Partition function of an Ising spin glass on a random cubic graph

Spins σ = ±1 on sites a to n have H = −ΣJσσ′ over 21 bonds.
J = 1: ai, dg, ef, ej, fk, kn
J = −1: ab, bj, dj, dl, fh, im
J = 3: al, ch, ek
J = −3: bn, cg, cm, gh, il, mn
Bound ln Z at kT = 4.

Bounds are rounded outwards (lower ones down, upper ones up), and the gaps between them come from the printed numbers.

As a trial state, keep only the tree al, bj, bn, cg, cm, dj, dl, ej, ek, fk, gh, il, mn. Correlations multiply along it, with t₁ = tanh(1/4) = 0.2449 and t₃ = tanh(3/4) = 0.6351, so the other bonds' J⟨σσ⟩ are: ab via ldj, t₁³t₃; ai via l, −t₃²; ch via g, 3t₃²; dg via jbnmc, t₁²t₃⁴; ef via k, t₁t₃; fh via kejbnmcg, −t₁³t₃⁶; im via ldjbn, −t₁³t₃³; kn via ejb, t₁²t₃². Gibbs–Bogoliubov adds (t₁t₃ + 2t₃² + t₁³t₃ + t₁²t₃² − t₁³t₃³ + t₁²t₃⁴ − t₁³t₃⁶)/T to 14 ln 2 + 8 ln cosh(3/4) + 5 ln cosh(1/4), so ln Z ≥ 12.175. Retuning the tree's correlations gives 12.355, with cg moving most, to −0.89.

If a random tree contains each bond with probability ρ, then H is the mean of tree models with couplings J/ρ, and convexity bounds ln Z from above. With the two trees
ai, bn, ch, cm, dj, dl, ej, ek, fh, fk, gh, im, mn
ab, al, bj, bn, cg, ch, cm, dg, ef, ek, il, kn, mn
equally likely, ln Z ≤ 14 ln 2 + 6 ln cosh(1/2) + 2 ln cosh(3/2) + 5 ln cosh(3/4) ≤ 13.427. Weighting all spanning trees by Π|J| makes ρ = |J| times the effective resistance: it runs from about 0.35 on ai to about 0.82 on cm. The unrounded values give 13.422.

Any n sites can hold Σρ ≤ n − 1, and within that limit the best ρ evens out |J|/ρ. Taking the densest part each time, and then contracting it, gives cg, ch, gh, with Σ|J| = 9 for two tree bonds; then ai, al, il, with Σ|J| = 7 for two tree bonds; then bn, cm, mn, with Σ|J| = 9 for three tree bonds; then ek, with Σ|J| = 3 for one tree bond; then the rest, with Σ|J| = 11 for five tree bonds. So ln Z ≤ 14 ln 2 + 2 ln cosh(9/8) + 2 ln cosh(7/8) + 4 ln cosh(3/4) + 5 ln cosh(11/20) ≤ 13.207, whatever the signs.

Splitting Z by the relative signs of some spins merges them into one, which feels the sum of their fields. Each line bounds one branch's ln Z with its own best ρ, after any constant ΣJσσ′/T among the merged spins.
a = i: field −b − m; 1/4 + 13 ln 2 + 2 ln cosh(9/8) + 4 ln cosh(3/4) + 5 ln cosh(1/2) + ln cosh(1/4) ≤ 11.9896
a = −i: field −b + 6l + m; −1/4 + 13 ln 2 + ln cosh(3/2) + 2 ln cosh(9/8) + 4 ln cosh(3/4) + 5 ln cosh(11/20) ≤ 12.4345
a = i = n: field −4b + k − 4m; 1/4 + 12 ln 2 + 2 ln cosh(9/8) + 2 ln cosh(1) + 2 ln cosh(3/4) + 4 ln cosh(1/2) + ln cosh(1/4) ≤ 11.528
a = i = −n: field 2b − k + 2m; 1/4 + 12 ln 2 + 2 ln cosh(9/8) + 2 ln cosh(3/4) + 6 ln cosh(1/2) + ln cosh(1/4) ≤ 10.901
a = −i = n: field −4b + k + 6l − 2m; −1/4 + 12 ln 2 + ln cosh(3/2) + 2 ln cosh(9/8) + ln cosh(1) + 2 ln cosh(3/4) + 5 ln cosh(11/20) ≤ 11.659
a = −i = −n: field 2b − k + 6l + 4m; −1/4 + 12 ln 2 + ln cosh(3/2) + 2 ln cosh(9/8) + ln cosh(1) + 2 ln cosh(3/4) + 5 ln cosh(11/20) ≤ 11.659
The table sums Z over these branches and those of further splits, giving each its own retuned tree for the lower bound. The spins are picked greedily for the upper bound, in an untimed search. Gaps are relative to ln Z − 14 ln 2, which by enumeration is 2.851.
spins merged | ln Z ≥ | ln Z ≤ | gap | time
ai | 12.379 | 12.930 | 19% | 0.1 s
ain | 12.413 | 12.867 | 16% | 0.3 s
ainb | 12.417 | 12.867 | 16% | 0.4 s
ainbe | 12.458 | 12.826 | 13% | 0.6 s
ainbek | 12.475 | 12.793 | 11% | 1 s
ainbekc | 12.505 | 12.797 | 10% | 2 s
ainbekch | 12.541 | 12.630 | 3.1% | 2 s

Of three rings of 3 bonds, ail is frustrated. Enumeration gives the levels −33 (×2), −31 (×8), −29 (×18), −27 (×34), … and ln Z = 12.555. Bethe's choice ρ = 1 gives 12.400, which the bounds already show to be too low. At other temperatures, without branching, ln Z is bounded as follows.
T | tree ≥ | exact | reweighted ≤
16 | 9.86 | 9.89 | 9.95
8 | 10.35 | 10.45 | 10.66
2 | 18.66 | 18.95 | 21.00
1 | 34.15 | 34.26 | 39.77